Zero-point energy of ¹²¹Sb¹H⁺ from local energies

The ²Π state of ¹²¹Sb¹H⁺, not rotating and with electron spin ignored, is modelled in cm⁻¹ on the whole line by

H = −43.18 d²/dx² + V, V = 22920y² + 2500y³ + 1400y⁴, y = 1 − e⁻ˣ < 1.

Here x = 1.6(r − 1.715) for a bond length r in Å, and the reduced mass 0.99949 u gives the kinetic coefficient K = 43.18. V was fitted to CCSD(T)/def2-TZVPP energies from 1.37 to 2.43 Å (rms error 4 cm⁻¹ about its unrounded minimum) and made to keep a single well outside that range; the rounded numbers define H.

Enclose the lowest eigenvalue E₀, and test the spectroscopic formulas for ¹²¹Sb¹H⁺ against it. All claims are about this model, not about experiment.

Bounds, including any figure marked "at least", are rounded outwards (lower ones down, upper ones up). Slacks and percentages come from the printed numbers.

Expanding, V = 22920(x² − 0.8909x³ + 0.4808x⁴ + …). Perturbation theory then gives levels Y₀₀ + ωₑ(v + ½) − ωₑxₑ(v + ½)², with ωₑ = 2√(43.18·22920) = 1989.6589, ωₑxₑ = 33.1222 and Dunham's constant Y₀₀ = 0.2880.

A Morse curve D(y − η)² has levels (2v + 1)√(KD)(1 − η) − K(v + ½)². With D = 21915 and η = −0.0023, V minus that curve is about −0.1159 − 100.8y + 1005y² + 2500y³ + 1400y⁴, which is at least −2.4 (lowest at y = 0.043). So

E₀ ≥ √(43.18·21915)·1.0023 − 43.18/4 − 2.4 ≥ 961.8.

For A = d/dx + W(y), H = K A†A + U with U = V − KW² + K(1 − y)dW/dy, so E₀ ≥ min U. A linear W repeats the Morse comparison. A term wy² in W would cancel the 2500y³ at w ≈ 1.26, and keeps U bounded below for |w| < √(1400/43.18) = 5.69. Take

W = −0.4457 + 23.04y + 1.24y²,
U ≈ 986.29 − 0.9562y − 61.1y² + 32.73y³ + 1334y⁴.

U has minima 985.62 at y = −0.157 and 985.56 at y = 0.146, so E₀ ≥ 985.5. That removes 95% of the Morse bound's slack. It is still 1.3 under the best upper bound below, 986.825174. In an uncertified grid solution the discarded K⟨A†A⟩ accounts for 0.0046 cm⁻¹, and the rest is the mean of U above the bound.

From above, take φ = exp(−22.68x − 23.1e⁻ˣ). Integrating by parts, 46.2⟨yⁿ⁺¹⟩ = (0.84 − n)⟨yⁿ⟩ + n⟨yⁿ⁻¹⟩, so ⟨y⟩ = 0.01818, ⟨y²⟩ = 0.02158205, ⟨y³⟩ = 0.0002452 and ⟨y⁴⟩ = 0.0013900. The kinetic energy is 43.18·22.68/2, and

E₀ ≤ ⟨H⟩ ≈ 489.6612 + 494.6607 + 0.6130 + 1.9460, at most 986.881.

The local energy Hφ/φ ≈ 989.84 − 159.6y − 121.3y² + 2500y³ + 1400y⁴ has variance σ² = 331.70. Also V ≥ 22100(y + 0.006)² − 17, which puts E₁ above 2834. Temple's inequality, E₀ ≥ ⟨H⟩ − σ²/(E₁ − ⟨H⟩), then lowers ⟨H⟩ by 331.70/(2834 − 986.881) ≈ 0.1796, to E₀ ≥ 986.701.

Now multiply φ by a polynomial F(y). Any positive ψ gives Barta's bound E₀ ≥ min Hψ/ψ, which is the factorization with W = −ψ′/ψ; a linear program chooses F for it. Temple's bound uses the F of lowest energy (Ritz's). Each slack is the distance below 986.825174, relative to the anharmonic shift |E₀ − ωₑ/2| = 8.00.

degree ≤ | Barta | slack | Temple | slack | Ritz (upper) | time
0 | −516.8 | 18800% | 986.701 | 1.6% | 986.881 | 200 ms
2 | 973.0 | 173% | 986.72 | 1.3% | 986.878 | 400 ms
4 | 983.5 | 42% | 986.8224 | 0.035% | 986.82577 | 500 ms
6 | 986.59 | 2.9% | 986.825164 | 0.00013% | 986.825175 | 700 ms
8 | 986.792 | 0.41% | 986.825173 | 1.3×10⁻⁵% | 986.825174 | 1.2 s

Barta's certificate for degree ≤ 6 is F = 1 + 0.02725y + 0.0393y² − 0.3828y³ − 0.457y⁴ − 0.275y⁵ + 0.05y⁶. Its local energy dips to 986.602 at y = −0.346, 986.596 at y = −0.056 and 986.596 at y = 0.181, while φ has an rms width of 0.15 in y. Sturm's theorem shows that neither F nor (H − 986.59)(Fφ)/φ has a root with y ≤ 1.

Barta's bound passes Temple's for φ alone at degree 8. For ¹²¹Sb¹H⁺ the best enclosure is 986.825173 ≤ E₀ ≤ 986.825174 cm⁻¹. Hence ωₑ/2 = 994.83 is too high by at least 8.0, ωₑ/2 − ωₑxₑ/4 = 986.549 is too low by at least 0.27 and ωₑ/2 − ωₑxₑ/4 + Y₀₀ = 986.8369 is too high by at least 0.011.

Gaps and ratios use the printed bounds unless stated. Intermediate decimals and uncertified values are each rounded from full precision. The final lower bound is the table's at degree 8, and the worked certificates are lower rungs.